Grand potential of free fermions on a three-dimensional net with coordination 4 and 5 at T = 1/4

The infinite net has sites A, B and C in each cell (r₁,r₂,r₃). The bonds are A–A(0,0,1), A–B(0,−1,0), A–C, A–C(0,0,−1), B–B(1,0,0), B–C, C–C(1,0,0) and their translates, where a bare letter means cell 0. Spinless fermions hop with the one-particle matrix h, whose elements are −1 on every bond, with site energies 2 on A and 0 on B, C measured from the chemical potential. With Boltzmann's constant 1, bound W = 1/3 − T ln 2 − Ω, where Ω is the grand potential per site.

Bounds are rounded outwards (lower ones down, upper ones up), and the gaps between them come from the printed numbers.

Over h's eigenvalues ε, Ω = ⟨ε⟩/2 − T⟨ln 2cosh(ε/2T)⟩. So W is the mean of g(x) = (1/4) ln cosh(2√x) over the spectrum of x = h². As a sum of T ln(1 + x/ν²) over Matsubara frequencies ν, g has derivatives of alternating sign. The absolute entries of h map the site weights (4, 2, 3) to (24, 11, 16), at most 6 times as much, so x ≤ 36.

Summing the squares in a row of hᵏ gives the diagonal of h²ᵏ.
At A, h²: 2² + 5×1² = 9; h⁴: 9² + 2×3² + 2² + 17×1² = 120; h⁶: 28² + 2×17² + 12² + 2×9² + 2×4² + 4×3² + 11×2² + 38×1² = 1818; h⁸: 120² + 2×62² + 34² + 2×26² + 2×20² + 3×18² + 6×16² + 4×14² + 2×8² + 2×5² + 4×4² + 10×3² + 47×2² + 48×1² = 29256.
At B, h²: 4×1² = 4; h⁴: 4² + 3×2² + 10×1² = 38; h⁶: 12² + 10² + 2×8² + 4×3² + 11×2² + 26×1² = 478; h⁸: 38² + 34² + 2×25² + 2×20² + 2×18² + 4×14² + 2×13² + 7×4² + 20×3² + 32×2² + 36×1² = 6876.
At C, h²: 5×1² = 5; h⁴: 5² + 2×2² + 15×1² = 48; h⁶: 3×10² + 2×9² + 2×3² + 14×2² + 30×1² = 566; h⁸: 48² + 2×25² + 18² + 8×16² + 4×14² + 2×12² + 7×4² + 24×3² + 21×2² + 48×1² = 7458.

For k = 0, 1, …, the moments mₖ = ⟨xᵏ⟩ begin 1, 6, 206/3, 954, 14530, 700408/3, 11656610/3, 198903044/3. The means of (36 − x)xᵏ begin 30, 442/3, 1518, 19814, 868832/3, 13558078/3.

A Gauss, Radau or Lobatto rule replaces the spectrum by a few weighted nodes with the same moments up to order K, fixing none, one or both ends of x's range as nodes. The others are the roots of a polynomial that is orthogonal under the weight which vanishes at those ends. The rule integrates a Hermite interpolant of g, whose remainder has one sign, so rules with a node at 0 give lower bounds and the others upper bounds.
K = 1: Lobatto gives (5/6) g(0) + (1/6) g(36), so W ≥ 0.471.
   Gauss gives g(6), so W ≤ 1.052.
K = 2: Radau gives (49/103) g(0) + (54/103) g(103/9), so W ≥ 0.795.
   Radau gives 0.9650 g(221/45) + (49/1399) g(36) ≈ 0.9021 + 0.0990, so W ≤ 1.002.
K = 3: Lobatto gives 0.4361 g(0) + 0.5565 g(2277/221) + 0.007402 g(36) ≈ 0 + 0.7967 + 0.0209, so W ≥ 0.817.
   Gauss, from the roots of 147x² − 2439x + 4540, gives 0.68638 g(2.1365) + 0.3136 g(14.46) ≈ 0.3832 + 0.5419, so W ≤ 0.926.
K = 4: Radau, from the roots of 1135x² − 24381x + 98562, gives 0.3065 g(0) + 0.4823 g(5.400) + 0.21115 g(16.081) ≈ 0 + 0.4768 + 0.3868, so W ≥ 0.863.
   Radau, from the roots of 13406x² − 208557x + 345903, gives 0.6538 g(1.888) + 0.34476 g(13.669) + 0.001479 g(36) ≈ 0.3365 + 0.5776 + 0.0042, so W ≤ 0.919.
K = 5: Lobatto, from the roots of x² − 20.4763x + 76.4863, gives 0.288996 g(0) + 0.476255 g(4.9152) + 0.234448 g(15.561) + 0.000300819 g(36) ≈ 0 + 0.445 + 0.422 + 0.001, so W ≥ 0.868.
   Gauss, from the roots of 181276x³ − 4818723x² + 31084635x − 28559468, gives 0.5077 g(1.098) + 0.3418 g(8.399) + 0.1505 g(17.09) ≈ 0.180 + 0.436 + 0.285, so W ≤ 0.901.

Gaps are relative to the last row's midpoint, W ≈ 0.889, and some odd K are skipped.
K | W ≥ | W ≤ | gap/W
6 | 0.880 | 0.900 | 2.2%
7 | 0.881 | 0.894 | 1.5%
8 | 0.8852 | 0.8929 | 0.87%
10 | 0.8872 | 0.8904 | 0.36%
12 | 0.8880 | 0.8895 | 0.17%
14 | 0.88840 | 0.88898 | 0.065%
These rules and 14 exact moments took 0.3 s. The high-temperature series begins 3 − 206/9 + 1696/5 − 395216/63 ≈ −5954, with growing terms. At K = 8, knowing only x ≤ 72 gives W ≤ 0.8932, and having no ceiling W ≤ 0.8936, which multiply the gap by 1.0 and 1.1.

Now reverse the hopping's sign on the A–C(0,0,−1) and C–C(1,0,0) bonds.
At A, h²: 2² + 5×1² = 9; h⁴: 9² + 2×5² + 2×3² + 2² + 15×1² = 168; h⁶: 36² + 2×25² + 2×17² + 12² + 2×8² + 2×6² + 2×5² + 6×3² + 3×2² + 34×1² = 3618.
At B, h²: 4×1² = 4; h⁴: 4² + 2² + 10×1² = 30; h⁶: 12² + 3×6² + 2×5² + 4×3² + 3×2² + 24×1² = 374.
At C, h²: 5×1² = 5; h⁴: 5² + 2×3² + 13×1² = 56; h⁶: 2×17² + 2×8² + 4×6² + 2×4² + 6×3² + 5×2² + 26×1² = 982.
The moments become 1, 6, 254/3, 1658, 110854/3, 2614928/3, …, first differing at m₂. With the same K for both models, it takes K = 7 to prove that this raises Ω, by W ≤ 0.876 against the old bound, W ≥ 0.881.